Ground state of 13 particles with the Yukawa repulsion exp(−2r)/r in a 2D quartic trap

13 identical classical particles move in 2 dimensions, each with the energy U = ρ⁴/4 at distance ρ from the centre. Each of the 78 pairs adds v = exp(−2r)/r, with r the straight-line distance. Enclose the lowest energy E₀ over all configurations.

Bounds are rounded outwards (lower ones down, upper ones up). Gaps come from the printed bounds.

The tangent in r² at r = 1.44 gives v ≥ 0.1146 − 0.036471r² (rounded outwards). As Σ_pairs r² ≤ 13 Σρ², each particle is left with U − 0.474123ρ² ≥ −0.2248, and E₀ ≥ 6.01. A regular 13-gon at ρ = 1.16 has the distances 0.555, 1.078, 1.538, 1.909, 2.169, 2.303. Unrounded, they give v = 0.5933, 0.1074, 0.02997, 0.01150, 0.006019, 0.004338, with U = 0.45266, so E₀ ≤ 15.67.

The best of 600 numerical descents (one mirror line), with its particles grouped by ρ, and with distances and energies from the unrounded positions:
particles | ρ | azimuths φ (°) | nearest r | ΣU | Σv within
3 | 0.46 to 0.47 | 60 180 300 | 0.78 to 0.79 | 0.03578 | 0.73426
10 | 1.14 to 1.25 | 0 36 72 108 144 180 216 252 288 324 | 0.72 to 0.76 | 5.24408 | 3.62040
Pairs between rows add 3.09408. The total, verified and rounded up, gives E₀ ≤ 12.7286.

Let K(x, x′) = Σ_m K_m(ρ, ρ′) cos m(φ − φ′). If each K_m is a positive semidefinite form in a few functions of ρ, then Σ_ij K, with i = j included, is a sum of squares. Subtracting it and sharing the one-body terms among the pairs gives E₀ ≥ 78 min [v − 2K(x, x′) + W(x) + W(x′)] with W = [U − K(x, x)]/12. With functions adapted to the trial configuration above, a semidefinite program picks K at sampled positions, and the minimum is then bounded rigorously on small cells, and far out by the growth of U. Its dual, the relaxed optimum, is a pair distribution that no configuration need have. The table gives its (uncertified) particle count and mean ρ in zones cut midway between the rows above. Gaps are relative to 13a|v′(a)| = 10.3, with a = 0.727 the median nearest distance.
functions for m = 0, 1, … | relaxed optimum | lower bound | gap | seconds
3 1 1 1 | 6.73 at 0.74, 6.27 at 1.13 | 9.28 | 33% | 3.7
4 2 2 1 1 | 2.52 at 0.5, 10.48 at 1.15 | 11.26 | 14% | 5.0
5 3 3 2 2 2 1 1 | 3.3 at 0.51, 9.7 at 1.21 | 12.512 | 2.1% | 5.1
6 5 4 4 4 3 3 2 2 1 1 1 | 3.5 at 0.51, 9.5 at 1.22 | 12.6913 | 0.36% | 8.0
8 7 6 6 5 5 5 4 4 3 3 2 2 2 1 1 1 | 3.44 at 0.51, 9.56 at 1.21 | 12.7003 | 0.27% | 8.9

A harmonic costs nothing on a thin ring where its own sum vanishes. On the trial's largest row, the unrounded angles give Σ_ij cos m(φ − φ′) = 2×10⁻⁵, 4×10⁻⁶, 0.01, 0.001, 0, 0.002, 0.06, 4×10⁻⁵, 0.001, 99.73, 0.003, 0.0002, 0.22, 0.01 for m = 1 to 14. Of the best kernel's gap of 0.0283 (with shares from unrounded values), 56% is the trial's Σ_ij K, led by m = 0 (33%) and m = 6 (17%). Passing from sampled positions to whole cells loses 16%, and the rest is pairs above the minimum.

The number n of particles with ρ < 0.8125 is 3 in the trial and 3.44 in the best kernel's relaxed optimum. Once n is fixed, pairs with two, one or no particles there can have separate minima. For n = 3 a new kernel gives 3 × 0.1405297 + 30 × 0.1596257 + 45 × 0.1669449 ≥ 12.7228. One more kernel is made for n = 0 to 2 together and one for n = 4 to 13 together (30 s in all), and each n takes the best bound from any kernel, the earlier ones included:
n | E, at least
0 | 13.1228
1 | 13.0133
2 | 12.8701
3 | 12.7228
4 | 12.7246
5 | 12.8448
6 to 13 | 12.9740
Bounds above 12.7286 rule out all but n = 3 and 4 for a ground state. In all, 12.7228 ≤ E₀ ≤ 12.7286, a gap of 0.056% against the tangent's 65%.